Anticommuting sets for eight Majorana fermions with five couplings

The γᵢ are Hermitian, with γᵢγⱼ + γⱼγᵢ = 2δᵢⱼ, and act on 16 states, of both fermion parities. A string is a Hermitian product such as iγ₁γ₂, and squares to 1. Enclose the lowest eigenvalue E₀ of
  (a) H = −iγ₃γ₇ − 2iγ₄γ₅ − γ₁γ₂γ₅γ₈ − 2γ₂γ₃γ₇γ₈ + 2γ₅γ₆γ₇γ₈
  (b) H = −2iγ₃γ₇ − 3iγ₄γ₅ + 3γ₁γ₂γ₅γ₈ − 2γ₂γ₃γ₇γ₈ + 4γ₅γ₆γ₇γ₈
  (c) H = −iγ₃γ₇ − 2iγ₄γ₅ − 2γ₁γ₂γ₅γ₈ − γ₂γ₃γ₇γ₈ − 2γ₅γ₆γ₇γ₈

Bounds are rounded outwards (lower ones down, upper ones up). Percentages come from the rounded numbers as printed.

(a) Giving each term its own lowest eigenvalue, E₀ ≥ −8. These terms anticommute:
  iγ₃γ₇ with γ₅γ₆γ₇γ₈
  iγ₄γ₅ with γ₁γ₂γ₅γ₈, γ₅γ₆γ₇γ₈
A sum Σ aP of mutually anticommuting strings squares to Σ a², so it is at least −√(Σ a²). Splitting the terms into such groups,
  −2iγ₄γ₅ − γ₁γ₂γ₅γ₈ ≥ −√(4 + 1) = −√5
  −iγ₃γ₇ + 2γ₅γ₆γ₇γ₈ ≥ −√(1 + 4) = −√5
  −2γ₂γ₃γ₇γ₈ ≥ −2
and E₀ ≥ −2 − 2√5 ≥ −6.4722.

Putting a = ⟨P⟩ gives Σ⟨P⟩² ≤ 1 on any such set. These inequalities can be added with weights, even where the sets overlap. The weighted sets
  2 × {iγ₄γ₅, γ₁γ₂γ₅γ₈}
  3 × {γ₂γ₃γ₇γ₈}
  2 × {iγ₄γ₅, γ₅γ₆γ₇γ₈}
  2 × {iγ₃γ₇, γ₅γ₆γ₇γ₈}
add up to 2⟨iγ₃γ₇⟩² + 4⟨iγ₄γ₅⟩² + 2⟨γ₁γ₂γ₅γ₈⟩² + 3⟨γ₂γ₃γ₇γ₈⟩² + 4⟨γ₅γ₆γ₇γ₈⟩² ≤ 9. By Cauchy–Schwarz, with each squared coupling divided by its coefficient in that sum,
  ⟨H⟩² ≤ 9·(1/2 + 4/4 + 1/2 + 4/3 + 4/4) = 39,
so E₀ ≥ −√39 ≥ −6.2450.

For an upper bound, start from the uniform mixture with iγ₄γ₅ = iγ₃γ₇ = 1, iγ₂γ₈ = −1. With c = cos θ and s = sin θ, U = exp(iθG/2) has U†PU = cP + i·sPG if P anticommutes with G. Apply U in turn for
  G = γ₄γ₆γ₇γ₈, c₁ = 4/5, s₁ = 3/5
  G = γ₁γ₂γ₄γ₈, c₂ = 24/25, s₂ = −7/25
Only products of the fixed strings have nonzero means in the starting state, so ⟨iγ₃γ₇⟩ = c₁ = 4/5, ⟨iγ₄γ₅⟩ = c₁c₂ = 96/125, ⟨γ₁γ₂γ₅γ₈⟩ = −c₁s₂ = 28/125, ⟨γ₂γ₃γ₇γ₈⟩ = 1, ⟨γ₅γ₆γ₇γ₈⟩ = −s₁c₂ = −72/125. This gives ⟨H⟩ = −4/5 − 2·(96/125) − 28/125 − 2 + 2·(−72/125) = −5.712.

Hence −6.2450 ≤ E₀ ≤ −5.712, a gap of 9.3% of the trial energy's depth below the spectrum's mean (at 0). Numerically (uncertified) E₀ ≈ −6.0000, so the upper bound has 54% of the slack.

(b) Term by term, E₀ ≥ −14. Grouping the terms,
  −3iγ₄γ₅ + 3γ₁γ₂γ₅γ₈ ≥ −√(9 + 9) = −3√2
  −2iγ₃γ₇ + 4γ₅γ₆γ₇γ₈ ≥ −√(4 + 16) = −2√5
  −2γ₂γ₃γ₇γ₈ ≥ −2
and E₀ ≥ −2 − 3√2 − 2√5 ≥ −10.7148.

The weighted sets
  5 × {iγ₄γ₅, γ₁γ₂γ₅γ₈}
  3 × {γ₂γ₃γ₇γ₈}
  2 × {iγ₄γ₅, γ₅γ₆γ₇γ₈}
  5 × {iγ₃γ₇, γ₅γ₆γ₇γ₈}
add up to 5⟨iγ₃γ₇⟩² + 7⟨iγ₄γ₅⟩² + 5⟨γ₁γ₂γ₅γ₈⟩² + 3⟨γ₂γ₃γ₇γ₈⟩² + 7⟨γ₅γ₆γ₇γ₈⟩² ≤ 15. By Cauchy–Schwarz,
  ⟨H⟩² ≤ 15·(4/5 + 9/7 + 9/5 + 4/3 + 16/7) = 788/7,
so E₀ ≥ −10.6100.

For an upper bound, start from the uniform mixture with γ₁γ₂γ₅γ₈ = γ₅γ₆γ₇γ₈ = −1, γ₂γ₃γ₇γ₈ = 1. Apply U in turn for
  G = γ₄γ₆γ₇γ₈, c₁ = 12/13, s₁ = −5/13
  G = γ₃γ₅γ₆γ₈, c₂ = 12/13, s₂ = −5/13
Then ⟨iγ₃γ₇⟩ = −c₁s₂ = 60/169, ⟨iγ₄γ₅⟩ = −s₁c₂ = 60/169, ⟨γ₁γ₂γ₅γ₈⟩ = −c₁ = −12/13, ⟨γ₂γ₃γ₇γ₈⟩ = 1, ⟨γ₅γ₆γ₇γ₈⟩ = −c₁c₂ = −144/169. This gives ⟨H⟩ = −2·(60/169) − 3·(60/169) + 3·(−12/13) − 2 + 4·(−144/169) = −1682/169 ≤ −9.9526.

Hence −10.6100 ≤ E₀ ≤ −9.9526, a gap of 6.6% of the trial energy's depth below the spectrum's mean (at 0). Numerically E₀ ≈ −10.2094, so the lower bound has 61% of the slack.

(c) Term by term, E₀ ≥ −8. Grouping the terms,
  −2iγ₄γ₅ − 2γ₁γ₂γ₅γ₈ ≥ −√(4 + 4) = −2√2
  −iγ₃γ₇ − 2γ₅γ₆γ₇γ₈ ≥ −√(1 + 4) = −√5
  −γ₂γ₃γ₇γ₈ ≥ −1
and E₀ ≥ −1 − 2√2 − √5 ≥ −6.0645.

The weighted sets
  5 × {iγ₄γ₅, γ₁γ₂γ₅γ₈}
  2 × {γ₂γ₃γ₇γ₈}
  2 × {iγ₄γ₅, γ₅γ₆γ₇γ₈}
  3 × {iγ₃γ₇, γ₅γ₆γ₇γ₈}
add up to 3⟨iγ₃γ₇⟩² + 7⟨iγ₄γ₅⟩² + 5⟨γ₁γ₂γ₅γ₈⟩² + 2⟨γ₂γ₃γ₇γ₈⟩² + 5⟨γ₅γ₆γ₇γ₈⟩² ≤ 12. By Cauchy–Schwarz,
  ⟨H⟩² ≤ 12·(1/3 + 4/7 + 4/5 + 1/2 + 4/5) = 1262/35,
so E₀ ≥ −6.0048.

For an upper bound, start from the uniform mixture with γ₁γ₂γ₅γ₈ = γ₂γ₃γ₇γ₈ = γ₅γ₆γ₇γ₈ = 1. Apply U in turn for
  G = γ₁γ₂γ₄γ₈, c₁ = 15/17, s₁ = 8/17
  G = γ₃γ₅γ₆γ₈, c₂ = 24/25, s₂ = 7/25
Then ⟨iγ₃γ₇⟩ = c₁s₂ = 21/85, ⟨iγ₄γ₅⟩ = s₁c₂ = 192/425, ⟨γ₁γ₂γ₅γ₈⟩ = c₁ = 15/17, ⟨γ₂γ₃γ₇γ₈⟩ = 1, ⟨γ₅γ₆γ₇γ₈⟩ = c₁c₂ = 72/85. This gives ⟨H⟩ = −21/85 − 2·(192/425) − 2·(15/17) − 1 − 2·(72/85) = −2384/425 ≤ −5.6094.

Hence −6.0048 ≤ E₀ ≤ −5.6094, a gap of 7.0% of the trial energy's depth below the spectrum's mean (at 0). Numerically E₀ ≈ −5.7747, so the lower bound has 58% of the slack.